Free energy of the Ising antiferromagnet on the hyperhoneycomb lattice

The infinite hyperhoneycomb lattice has sites A, B, C and D in each cell (x,y,z). The bonds are A–B, A–B(0,−1,0), A–D(0,0,−1), B–C, C–D, C–D(−1,0,0) and their translates, where a bare letter means cell 0. Each site has a spin + or −, and δᵢⱼ is 1 for equal spins and 0 otherwise. The Boltzmann weight has a factor (1/3)^δᵢⱼ for each bond. Up to a shift of the energy's zero, that is H = −ΣJσᵢσⱼ with βJ = −0.549. Z sums these weights on a box of N sites with free boundaries. Bound p = lim (ln Z)/N, which is −βf per site.

Bounds are rounded outwards (lower ones down, upper ones up), and the gaps between them come from the printed numbers.

Give the states +, − independent probabilities (18/19, 1/19) on A and C; (1/19, 18/19) on B and D. By Gibbs–Bogoliubov, p is at least any state's entropy plus its mean log weight, here 0.2062 + 0.1496 ln(1/3), so p ≥ 0.0418.

Order the sites by z, then y, then x, then letter, and write the weight as a product of one factor W per site, which depends on that site and on a few earlier ones, its shield. Summing over the last site turns its W into a number R(shield), and so on backwards, so each site multiplies Z by between min R and max R. Moving a positive factor from some sites in one W to their translates in another leaves p unchanged, and can make R more even. Each site is numbered 0, and its shield 1, 2, … is the first k of its list, but always includes those before the semicolon, with which it interacts.
A: B(0,−1,0), D(0,0,−1); D(−1,0,0), D(0,1,−1), D(0,2,−1), D(1,1,−1), D(0,−1,0), B(1,−1,0), D(1,0,−1), D(0,3,−1)
B: A; D(−1,0,0), D(0,1,−1), D(0,2,−1), D(1,1,−1), D(0,−1,0), B(1,−1,0), D(1,0,−1), D(0,3,−1), D(1,2,−1)
C: B, D(−1,0,0); D(0,−1,0), D(1,1,−1), B(1,−1,0), D(1,0,−1), D(1,−1,0), D(2,1,−1), D(1,2,−1), D(0,−2,0)
D: C; D(0,−1,0), D(1,1,−1), B(1,−1,0), D(1,0,−1), D(1,−1,0), D(2,1,−1), D(1,2,−1), D(0,−2,0), B(2,−1,0)
Shield states are listed up to reversing all spins.

With nothing moved, only the sites that interact with site 0 matter.
A: W = (1/3)^(δ₀₁ + δ₀₂), so R(++) = 1/9 + 1 = 10/9, R(+−) = 2×1/3 = 2/3.
B: W = (1/3)^δ₀₁, and R = 1/3 + 1 = 4/3 always.
C: W = (1/3)^(δ₀₁ + δ₀₂), so R(++) = 1/9 + 1 = 10/9, R(+−) = 2×1/3 = 2/3.
D: W = (1/3)^δ₀₁, and R = 1/3 + 1 = 4/3 always.
Hence 2/3 × 4/3 × 2/3 × 4/3 ≤ e^(4p) ≤ 10/9 × 4/3 × 10/9 × 4/3, and −0.059 ≤ p ≤ 0.197.

At k = 2, move factors from 1,2 of C to 0,2 of B.
A: W = (1/3)^(δ₀₁ + δ₀₂), so R(++) = 1/9 + 1 = 10/9, R(+−) = 2×1/3 = 2/3.
B: W = (1/3)^δ₀₁ · (3/2)^δ₀₂, so R(++) = 1/2 + 1 = 3/2, R(+−) = 1/3 + 3/2 = 11/6.
C: W = (1/3)^(δ₀₁ + δ₀₂) · (2/3)^δ₁₂, so R(++) = 2/27 + 2/3 = 20/27, R(+−) = 2×1/3 = 2/3.
D: W = (1/3)^δ₀₁, and R = 1/3 + 1 = 4/3 always.
Hence 2/3 × 3/2 × 2/3 × 4/3 ≤ e^(4p) ≤ 10/9 × 11/6 × 20/27 × 4/3, and −0.030 ≤ p ≤ 0.175.

At k = 3, move factors from 1,2 of A to 0,3 of B; 1,2 of B to 0,3 of A and 1,2 of C to 0,2 of B.
A: W = (1/3)^(δ₀₁ + δ₀₂) · (2/3)^δ₁₂ · (5/6)^δ₀₃, so R(+++) = 5/81 + 2/3 = 59/81, R(++−) = 2/27 + 5/9 = 17/27, R(+−+) = R(+−−) = 5/18 + 1/3 = 11/18.
B: W = (1/3)^δ₀₁ · (3/2)^δ₀₃ · (6/5)^δ₁₂ · (5/3)^δ₀₂, so R(+++) = 1 + 6/5 = 11/5, R(++−) = 2/3 + 9/5 = 37/15, R(+−+) = 1/2 + 5/3 = 13/6, R(+−−) = 1/3 + 5/2 = 17/6.
C: W = (1/3)^(δ₀₁ + δ₀₂) · (3/5)^δ₁₂, and R = 1/15 + 3/5 = 2/3 always.
D: W = (1/3)^δ₀₁, and R = 1/3 + 1 = 4/3 always.
Hence 11/18 × 13/6 × 2/3 × 4/3 ≤ e^(4p) ≤ 59/81 × 17/6 × 2/3 × 4/3, and 0.040 ≤ p ≤ 0.152.

At k = 4, move factors from 1,2 of A to 0,3 of B; 1,4 of A to 0,4 of B; 2,4 of A to 2,0 of D; 1,2 of B to 0,3 of A; 1,3 of B to 0,4 of A; 2,3 of B to 0,3 of D and 1,2 of C to 0,2 of B.
A: W = (1/3)^(δ₀₁ + δ₀₂) · (2/3)^δ₁₂ · (13/14)^(δ₁₄ + δ₂₄) · (4/5)^δ₀₃ · (5/6)^δ₀₄, so R(++++) = 0.0426 + 0.5748 = 0.6174, R(+++−) = 0.05926 + 0.55556 ≈ 0.6148, R(++−+) = 0.0532 + 0.4599 = 0.5131, R(++−−) = 0.0741 + 0.4444 = 0.5185, R(+−++) = R(+−−−) = 0.20635 + 0.30952 ≈ 0.5159, R(+−+−) = R(+−−+) = 0.24762 + 0.25794 ≈ 0.5056.
B: W = (1/3)^δ₀₁ · (3/2)^δ₀₃ · (14/13)^δ₀₄ · (5/4)^δ₁₂ · (6/5)^δ₁₃ · (11/12)^δ₂₃ · (5/3)^δ₀₂, so R(++++) = 385/312 + 11/8 = 407/156, R(+++−) = 1639/624, R(++−+) = 2455/936, R(++−−) = 635/234, R(+−++) = 172/65, R(+−+−) = 179/65, R(+−−+) = 2453/936, R(+−−−) = 11/36 + 385/156 = 649/234.
C: W = (1/3)^(δ₀₁ + δ₀₂) · (3/5)^δ₁₂, and R = 1/15 + 3/5 = 2/3 always.
D: W = (1/3)^δ₀₁ · (14/13)^δ₀₂ · (12/11)^δ₀₃, so R(++++) = R(+++−) = 56/143 + 1 = 199/143, R(++−+) = R(++−−) = 14/39 + 12/11 = 622/429, R(+−++) = R(+−+−) = 4/11 + 14/13 = 206/143, R(+−−+) = R(+−−−) = 1/3 + 168/143 = 647/429.
Hence, rounding outwards, 0.5055 × 407/156 × 2/3 × 199/143 ≤ e^(4p) ≤ 0.6175 × 649/234 × 2/3 × 647/429, and 0.050 ≤ p ≤ 0.136.

Next, arbitrary moved factors are optimized for each side separately, the lower one by a local search. The upper bound is then the Markov entropy decomposition, which replaces the entropy per site by that of a site given its shield. Gaps are relative to Δ = p + 0.1308, the gain over uniformly random states, which is 0.220 at the midpoint of the best bounds.
k | shield states | p ≥ | p ≤ | gap/Δ | time
1 | 6 | 0.065 | 0.197 | 60% | 0.1 s
2 | 8 | 0.068 | 0.171 | 47% | 0.2 s
3 | 16 | 0.073 | 0.135 | 28% | 0.2 s
4 | 32 | 0.077 | 0.117 | 18% | 0.2 s
6 | 128 | 0.079 | 0.103 | 11% | 0.4 s
8 | 512 | 0.080 | 0.100 | 9.1% | 1 s
10 | 2,048 | 0.081 | 0.097 | 7.3% | 13 s

The Bethe approximation, 0.0849, is not excluded by the bounds. At k = 8, the upper bound is 0.197 with nothing moved, no better with one-site factors, 0.101 with pairs, no better with triples and 0.100 with four-site factors, as with all factors.

The local distribution that attains the k = 10 upper bound has, uncertified, ⟨δᵢⱼ⟩ = 0.207, against 0.100 in the product state. With the weight (1/3)^(δᵢⱼ) changed to w^(δᵢⱼ), w = 4/15 gives p ≤ 0.043 and w = 5/12 gives p ≤ 0.179. As p is convex in ln w, with slope (3/2)⟨δᵢⱼ⟩, chords to p ≥ 0.081 prove 0.11 ≤ ⟨δᵢⱼ⟩ ≤ 0.30, averaged over bonds. For the entropy s = p − (3/2)⟨δᵢⱼ⟩ ln(1/3) that means 0.26 ≤ s ≤ 0.60, out of ln 2 = 0.693.